Overlapping pair projectors on a graph of six sites and seven bonds

Each site has d states, and Pᵢⱼ projects two sites on the pair state (i,j) = Σₖ|kk⟩/√d. Enclose the lowest eigenvalue E₀ of
  (a) H = −3P₁₂ − 3P₁₃ − 3P₂₄ − 2P₃₄ − 3P₃₅ − 3P₄₅ − 2P₅₆, with d = 3
  (b) H = −P₁₂ − 2P₁₃ − 2P₂₄ − 2P₃₄ − 2P₃₅ − 2P₄₅ − 2P₅₆, with d = 4
  (c) H = −2P₁₂ − 2P₁₃ − P₂₄ − P₃₄ − 2P₃₅ − 2P₄₅ − P₅₆, with d = 5

Bounds, including intermediate ones, are rounded outwards (lower ones down, upper ones up). Percentages come from the rounded numbers as printed.

(a) Giving each term its own lowest eigenvalue, E₀ ≥ −19. Two projectors that share a site obey PP′P = P/d², so their ranges overlap by 1/d. Divide each bond's coupling into weights w for its two ends. Around one site, Σ wP is then at most the top eigenvalue of the Gram matrix with diagonal w and other entries √(ww′)/d. That matrix is diagonal plus rank one, so a number λ, no less than any w, is at least that eigenvalue if Σ w/(dλ − (d − 1)w) ≤ 1. Split −H into the left sides of
  (3/2)P₁₂ + (3/2)P₁₃ ≤ 2, as 1.5/3 + 1.5/3 = 1
  (3/2)P₁₂ + (3/2)P₂₄ ≤ 2, as 1.5/3 + 1.5/3 = 1
  (3/2)P₁₃ + P₃₄ + P₃₅ ≤ 2, as 1.5/3 + 1/4 + 1/4 = 1
  (3/2)P₂₄ + P₃₄ + P₄₅ ≤ 2, as 1.5/3 + 1/4 + 1/4 = 1
  2P₃₅ + 2P₄₅ + 2P₅₆ ≤ 10/3, as 2/6 + 2/6 + 2/6 = 1
So E₀ ≥ −34/3 ≥ −11.3334.

For an upper bound, take 3a + 2b + c with a = (1,3)(2,4)(5,6), b = (1,2)(3,4)(5,6), c = (1,2)(3,5)(4,6). Two such products, drawn together, form loops, and overlap by d^(loops − pairs). Pᵢⱼ multiplies that by 1 if i and j are an odd number of steps apart on a loop, by 1/d if an even number, and by 1/d² if on different loops. So
  ⟨a|H|a⟩ = −(8 + 11/9) = −83/9
  ⟨a|b⟩ = 1/3, ⟨a|H|b⟩ = −(1/3)(13 + 6/9) = −41/9
  ⟨a|c⟩ = 1/9, ⟨a|H|c⟩ = −(1/9)(16 + 3/3) = −17/9
  ⟨b|H|b⟩ = −(7 + 12/9) = −25/3
  ⟨b|c⟩ = 1/3, ⟨b|H|c⟩ = −(1/3)(10 + 3/3 + 6/9) = −35/9
  ⟨c|H|c⟩ = −(6 + 13/9) = −67/9
and ⟨H⟩ = [9·(−83/9) + 12·(−41/9) + 6·(−17/9) + 4·(−25/3) + 4·(−35/9) − 67/9]/[9 + 12·(1/3) + 6·(1/9) + 4 + 4·(1/3) + 1] = −154/15 ≤ −10.2666.

Hence −11.3334 ≤ E₀ ≤ −10.2666, a gap of 13% of the trial energy's depth below the spectrum's mean (at −19/9). Numerically (uncertified) E₀ ≈ −10.7093, so the lower bound has 59% of the slack.

(b) Term by term, E₀ ≥ −13. Split −H into the left sides of
  (1/2)P₁₂ + (1/2)P₁₃ ≤ 0.625, as 0.5/1 + 0.5/1 = 1
  (1/2)P₁₂ + (1/2)P₂₄ ≤ 0.625, as 0.5/1 + 0.5/1 = 1
  (3/2)P₁₃ + P₃₄ + P₃₅ ≤ 1.83, as 1.5/2.82 + 1/4.32 + 1/4.32 ≤ 0.9949
  (3/2)P₂₄ + P₃₄ + P₄₅ ≤ 1.83, as 1.5/2.82 + 1/4.32 + 1/4.32 ≤ 0.9949
  P₃₅ + P₄₅ + 2P₅₆ ≤ 2.25, as 1/6 + 1/6 + 2/3 = 1
So E₀ ≥ −7.16.

For an upper bound, take 4a + 2b + c with a = (1,3)(2,4)(5,6), b = (1,2)(3,4)(5,6), c = (1,3)(2,6)(4,5). So
  ⟨a|H|a⟩ = −(6 + 7/16) = −103/16
  ⟨a|b⟩ = 1/4, ⟨a|H|b⟩ = −(1/4)(9 + 4/16) = −37/16
  ⟨a|c⟩ = 1/4, ⟨a|H|c⟩ = −(1/4)(8 + 5/16) = −133/64
  ⟨b|H|b⟩ = −(5 + 8/16) = −11/2
  ⟨b|c⟩ = 1/16, ⟨b|H|c⟩ = −(1/16)(11 + 2/4) = −23/32
  ⟨c|H|c⟩ = −(4 + 9/16) = −73/16
and ⟨H⟩ = [16·(−103/16) + 16·(−37/16) + 8·(−133/64) + 4·(−11/2) + 4·(−23/32) − 73/16]/[16 + 16·(1/4) + 8·(1/4) + 4 + 4·(1/16) + 1] = −2977/436 ≤ −6.8279.

Hence −7.16 ≤ E₀ ≤ −6.8279, a gap of 5.5% of the trial energy's depth below the spectrum's mean (at −13/16). Numerically E₀ ≈ −6.9455, so the lower bound has 65% of the slack.

(c) Term by term, E₀ ≥ −11. Split −H into the left sides of
  (3/2)P₁₂ + (3/2)P₁₃ ≤ 1.8, as 1.5/3 + 1.5/3 = 1
  (1/2)P₁₂ + (1/2)P₂₄ ≤ 0.6, as 0.5/1 + 0.5/1 = 1
  (1/2)P₁₃ + (1/2)P₃₄ + (1/2)P₃₅ ≤ 0.7, as 0.5/1.5 + 0.5/1.5 + 0.5/1.5 = 1
  (1/2)P₂₄ + (1/2)P₃₄ + (1/2)P₄₅ ≤ 0.7, as 0.5/1.5 + 0.5/1.5 + 0.5/1.5 = 1
  (3/2)P₃₅ + (3/2)P₄₅ + P₅₆ ≤ 1.93, as 1.5/3.65 + 1.5/3.65 + 1/5.65 ≤ 0.9990
So E₀ ≥ −5.73.

For an upper bound, take a + b + c with a = (1,2)(3,4)(5,6), b = (1,3)(2,4)(5,6), c = (1,2)(3,5)(4,6). So
  ⟨a|H|a⟩ = −(4 + 7/25) = −107/25
  ⟨a|b⟩ = 1/5, ⟨a|H|b⟩ = −(1/5)(7 + 4/25) = −179/125
  ⟨a|c⟩ = 1/5, ⟨a|H|c⟩ = −(1/5)(6 + 2/5 + 3/25) = −163/125
  ⟨b|H|b⟩ = −(4 + 7/25) = −107/25
  ⟨b|c⟩ = 1/25, ⟨b|H|c⟩ = −(1/25)(9 + 2/5) = −47/125
  ⟨c|H|c⟩ = −(4 + 7/25) = −107/25
and ⟨H⟩ = [−107/25 + 2·(−179/125) + 2·(−163/125) − 107/25 + 2·(−47/125) − 107/25]/[1 + 2·(1/5) + 2·(1/5) + 1 + 2·(1/25) + 1] = −2383/485 ≤ −4.9134.

Hence −5.73 ≤ E₀ ≤ −4.9134, a gap of 18% of the trial energy's depth below the spectrum's mean (at −11/25).